Exact dimer ground states of a spin-½ chain with one dimer per cell

Each cell n ∈ ℤ has spins aₙ and bₙ of length ½ (ħ = 1), in that order. With Tₙ = aₙ + bₙ,

H = D + λV, D = Σₙ 0.5 Tₙ², V = Σₙ [bₙ·Tₙ₊₁ − aₙ₊₁·Tₙ].

Singlets on these dimers have energy 0. Bracket the range −λ₋ ≤ λ ≤ λ₊ in which no state is lower.

Bounds are rounded outwards (lower ones down, upper ones up). Percentages come from the printed bounds.

If C is a spin, or a sum of spins, outside a dimer of total spin T, and has length at most ℓ, then −r T²/2 ≤ C·T ≤ ℓ T²/2, with r = 1 for ℓ = ½ and ℓ + 1 otherwise, the triplet being the worst case. H ≥ 0 as long as each dimer's term in D pays for its terms in λV.

For λ > 0, the terms of V, grouped by dimer, obey bₙ₋₁·Tₙ − aₙ₊₁·Tₙ ≥ −(1 + 1/2) Tₙ²/2, so λ₊ ≥ 2/3. H is also the sum of the translates of

0.06 T₁² + 0.18 T₂² + 0.2 T₃² + 0.06 T₄² + λ[0.28 b₁·T₂ + 0.44 b₂·T₃ + 0.28 b₃·T₄ − 0.28 a₂·T₁ − 0.42 a₃·T₂ − 0.3 a₄·T₃],

which on a₁…b₄ first turns negative at |λ| = 1.0599 for total spin 0, 0.8334 for 1, 0.8833 for 2 and 1.2851 for 3 (and no sooner for any other), so λ₊ ≥ 0.833.

Any state with ⟨λV⟩ < 0 wins once |λ| > ⟨D⟩/|⟨V⟩|. Trial states that gained little or nothing are left out. As a product state that repeats every two cells, couple b₁ with b₂ to a singlet, so that ⟨b₁·b₂⟩ = −3/4; point a₁, a₂ up. Per cell this has ⟨D⟩ = 3/4 and ⟨V⟩ = −5/8, so λ₊ ≤ 6/5. The best state of a finite run, with singlets elsewhere, gives λ₊ ≤ 1.0691 on a₁…b₃ (total spin 1), 0.9729 on a₁…b₄ (1), 0.9351 on a₁…b₅ (1) and 0.9166 on a₁…b₆ (1). Matrix-product states of bond dimension χ give λ₊ ≤ 0.31293/0.34885 ≤ 0.8971 (χ = 8), 0.20830/0.23474 ≤ 0.8874 (χ = 16) and 0.19689/0.22211 ≤ 0.8865 (χ = 32). The shares printed above for a₁…b₄ are rounded, so its optimized bound below is higher. Sharing each term among its copies in a cluster, equally or optimally, gives these lower bounds on λ₊:

best cluster tried of each length | equal shares | optimized | short of 0.8865 by | time
a₁…b₂ | 0.707 | 0.707 | 20% | 0.02 s
b₁…b₃ | 0.595 | 0.732 | 17% | 0.02 s
a₁…b₃ | 0.712 | 0.806 | 9.1% | 0.03 s
a₁…a₄ | 0.707 | 0.807 | 9.0% | 0.04 s
a₁…b₄ | 0.729 | 0.835 | 5.8% | 0.06 s
a₁…a₅ | 0.744 | 0.835 | 5.8% | 0.1 s
a₁…b₅ | 0.748 | 0.850 | 4.1% | 0.2 s
a₁…a₆ | 0.769 | 0.850 | 4.1% | 1 s
a₁…b₆ | 0.763 | 0.859 | 3.1% | 5 s

So 0.859 ≤ λ₊ ≤ 0.8865. The lower bound comes from the row a₁…b₆, and the upper from the state with χ = 32, by separate certificates that are not printed.

For λ < 0, the terms of −V, grouped by dimer, obey aₙ₊₁·Tₙ − bₙ₋₁·Tₙ ≥ −(1 + 1/2) Tₙ²/2, so λ₋ ≥ 2/3. H is also the sum of the translates of

0.06 T₁² + 0.2 T₂² + 0.18 T₃² + 0.06 T₄² + λ[0.3 b₁·T₂ + 0.42 b₂·T₃ + 0.28 b₃·T₄ − 0.28 a₂·T₁ − 0.44 a₃·T₂ − 0.28 a₄·T₃],

which on a₁…b₄ first turns negative at |λ| = 1.0599 for total spin 0, 0.8334 for 1, 0.8833 for 2 and 1.2851 for 3 (and no sooner for any other), so λ₋ ≥ 0.833.

As a product state that repeats every two cells, couple a₁ with a₂ to a singlet, so that ⟨a₁·a₂⟩ = −3/4; point b₁, b₂ up. Per cell this has ⟨D⟩ = 3/4 and ⟨V⟩ = 5/8, so λ₋ ≤ 6/5. Finite runs give λ₋ ≤ 1.0691 on a₁…b₃ (total spin 1), 0.9729 on a₁…b₄ (1), 0.9351 on a₁…b₅ (1) and 0.9166 on a₁…b₆ (1). Matrix-product states give λ₋ ≤ 0.31293/0.34885 ≤ 0.8971 (χ = 8), 0.20829/0.23473 ≤ 0.8874 (χ = 16) and 0.19687/0.22209 ≤ 0.8865 (χ = 32). The shares printed above for a₁…b₄ are rounded, so its optimized bound below is higher. Clusters give these lower bounds on λ₋:

best cluster tried of each length | equal shares | optimized | short of 0.8865 by | time
a₁…b₂ | 0.707 | 0.707 | 20% | 0.02 s
a₁…a₃ | 0.595 | 0.732 | 17% | 0.02 s
a₁…b₃ | 0.712 | 0.806 | 9.1% | 0.03 s
b₁…b₄ | 0.707 | 0.807 | 9.0% | 0.04 s
a₁…b₄ | 0.729 | 0.835 | 5.8% | 0.06 s
b₁…b₅ | 0.744 | 0.835 | 5.8% | 0.1 s
a₁…b₅ | 0.748 | 0.850 | 4.1% | 0.2 s
b₁…b₆ | 0.769 | 0.850 | 4.1% | 0.9 s
a₁…b₆ | 0.763 | 0.859 | 3.1% | 4 s

So 0.859 ≤ λ₋ ≤ 0.8865. The lower bound comes from the row a₁…b₆, and the upper from the state with χ = 32, by separate certificates that are not printed.